TM gap above band 1 of a hexagonal photonic crystal of round rods, with plane group p3

Light in the plane of an infinite crystal obeys −∇²E = (2πν)² εE, for the field perpendicular to the plane, where ν is 1 over the vacuum wavelength. The cell is spanned by two unit vectors 120° apart. With centres in fractional coordinates, ε = 12 in discs of radius 0.14 centred at (0.15, 3/4), (1/4, 0.4) and (0.6, 0.85); and ε = 1 elsewhere. Bound max ν₁(k) and min ν₂(k) over the Brillouin zone.

Bounds, including that on |k|, are rounded outwards (lower ones down, upper ones up). So are the percentages that bound gap/midgap, which come from the printed bounds on ν.

Wave vectors are listed in the reciprocal basis, so exp(2πi G·r) is periodic for integers G = (h, j), and |G|² = (4/3)[h² + hj + j²]. The discs fill f = 3×π×0.14²/(√3/2) ≈ 0.2133 of the cell. So ε has mean 3.346 and Fourier coefficients 11 × f F S, where F = 2J₁(x)/x at x = 2π|G| × radius, and S is the mean of exp(−2πi G·r) over the centres. These are the first few, with each entry calculated from unrounded values:

G | G² | x | F | S | coefficient
(1, 0) | 4/3 | 1.02 | 0.876 | −0.074 − 0.407i | −0.152 − 0.837i
(1, 1) | 4 | 1.76 | 0.660 | −0.243 + 0.363i | −0.377 + 0.561i
(2, 0) | 16/3 | 2.03 | 0.566 | −0.333 − 0.634i | −0.442 − 0.841i
(1, 2) | 28/3 | 2.69 | 0.332 | 0.018 − 0.150i | 0.014 − 0.117i
(2, 1) | 28/3 | 2.69 | 0.332 | 0.904 − 0.010i | 0.703 − 0.008i
(3, 0) | 12 | 3.05 | 0.211 | −0.214 + 0.547i | −0.106 + 0.271i
(2, 2) | 16 | 3.52 | 0.074 | 0.270 + 0.196i | 0.047 + 0.034i

Write [g] for a function's matrix in the kept plane waves. Ritz's method, with [ε], gives upper bounds. By Cauchy–Schwarz, multiplication by a positive g is at least the operator that is [1/g]⁻¹ on those waves and 0 on the rest. Apply that to g = c − ε, with a constant c > 12. The omitted waves then decouple and see ε = c. So replacing [ε] by c − [1/g]⁻¹ gives lower bounds, so long as each omitted wave has |k + G|² ≥ cν².

For example, at k = (1/2, 0) keep the two waves with |k + G|² = 1/3, the next having 1. The better standing wave puts 0.2133 + 0.0773 of its square in the discs, so ν₁² ≤ (1/3)/(0.2906×12 + 0.7094×1), or ν₁ ≤ 0.282. For ν = 0.226, c ≈ 19.58, and the replacement's larger eigenvalue is c − 1/(0.2906×0.13193 + 0.7094×0.053821) ≈ 6.511, at most |k|²/ν² ≈ 6.526. So ν₁ ≥ 0.226 there.

Symmetry and time reversal leave 1/6 of the zone, a triangle with corners Γ = (0, 0), K′ = (2/3, −1/3) and K = (1/3, 1/3). There |k| ≤ 0.667, so c = (least omitted |G| − 0.667)²/0.47², rounded down, serves up to ν = 0.47. Where a coarse search puts the edges:

waves | next G² | c | ν₁ at K′ | ν₂ at M = (1/2, 0) | time
13 | 16/3 | 12.2 | [0.203, 0.294] | [0.223, 0.337] | 6 ms
43 | 52/3 | 55.3 | [0.2843, 0.2883] | [0.3246, 0.3290] | 11 ms
121 | 48 | 177 | [0.28730, 0.28797] | [0.32776, 0.32848] | 79 ms
349 | 388/3 | 518 | [0.28777, 0.28792] | [0.32825, 0.32840] | 1.2 s

With 349 waves, the symmetry points and corners have:

k | vacuum ν² | ν₁ | ν₂
Γ | 0, 4/3 (×6) | [0.000, 0.001] | [0.442, 0.443]
M = (1/2, 0) | 1/3 (×2) | [0.266, 0.267] | [0.328, 0.329]
K′ | 4/9 (×3) | [0.287, 0.288] | [0.346, 0.347]

The quadratic form is convex in k. So on a triangle, the top Ritz value in the centre's lowest state is greatest at a corner, and bounds ν₁ from above. Five triangles give ν₁ ≤ 0.3238:

corners | its ν there
Γ, (1/3, −1/6), (1/6, 1/6) | 0.0147, 0.1795, 0.1795
(1/6, 1/6), (1/3, −1/6), (1/3, 1/12) | 0.1772, 0.1773, 0.2306
(1/6, 1/6), (1/3, 1/12), (1/4, 1/4) | 0.1798, 0.2280, 0.2553
(1/4, 1/4), (1/3, 1/12), K | 0.2536, 0.2348, 0.3126
(1/3, −1/6), K′, K | 0.1952, 0.3222, 0.3238

For ν₂, take the lower-bound form, replace it by its tangent in k at the centre, and add a large penalty, of rank one, on its own lowest state there. The least eigenvalue is then at most ν₂², and concave in k, so it's least at a corner. Five triangles give ν₂ ≥ 0.3023:

corners | its ν there
Γ, (1/3, −1/6), (1/6, 1/6) | 0.4368, 0.3885, 0.3885
(1/6, 1/6), (1/3, −1/6), (1/3, 1/12) | 0.3920, 0.3879, 0.3583
(1/6, 1/6), (1/3, 1/12), K | 0.3900, 0.3587, 0.3179
(1/3, −1/6), (1/2, 0), K | 0.3725, 0.3126, 0.3023
(1/3, −1/6), K′, (1/2, 0) | 0.3828, 0.3218, 0.3031

Now bisect the worst cell repeatedly, each half keeping its parent's bound if that is better.

triangles | max ν₁ ≤ | min ν₂ ≥ | gap/midgap ≥ | time
1 + 1 | 0.3394 | 0.2734 | not proved | 0.5 s
5 + 5 | 0.3238 | 0.3023 | not proved | 2.7 s
20 + 20 | 0.2906 | 0.3228 | 10.4% | 10 s
80 + 80 | 0.2880 | 0.3282 | 13.0% | 41 s

So 0.2880 < ν < 0.3282 has no TM mode. Conversely ν₁ ≥ 0.28777 at K′ and ν₂ ≤ 0.3284 at M = (1/2, 0), which encloses both edges and limits the ratio to 13.2%. Before rounding, the cutoff's uncertainty in those two levels makes up nearly all of the enclosures' combined width. The Ritz states of ν₁ at K and ν₂ at M = (1/2, 0) hold 90% and 81% of their electric energy where ε = 12.

TE modes fill this gap: band 1 runs from 0 at Γ to above 0.469 at K′.

With 151 waves and other sizes:

radius | max ν₁ | min ν₂
0.125 | [0.310, 0.312] | [0.350, 0.352]
0.135 | [0.294, 0.296] | [0.334, 0.336]
0.145 | [0.280, 0.282] | [0.320, 0.322]
0.155 | [0.267, 0.269] | [0.307, 0.309]

Raising ε anywhere lowers every frequency, so 0.296 < ν < 0.32 stays free of TM modes even if each radius errs independently by up to 0.005.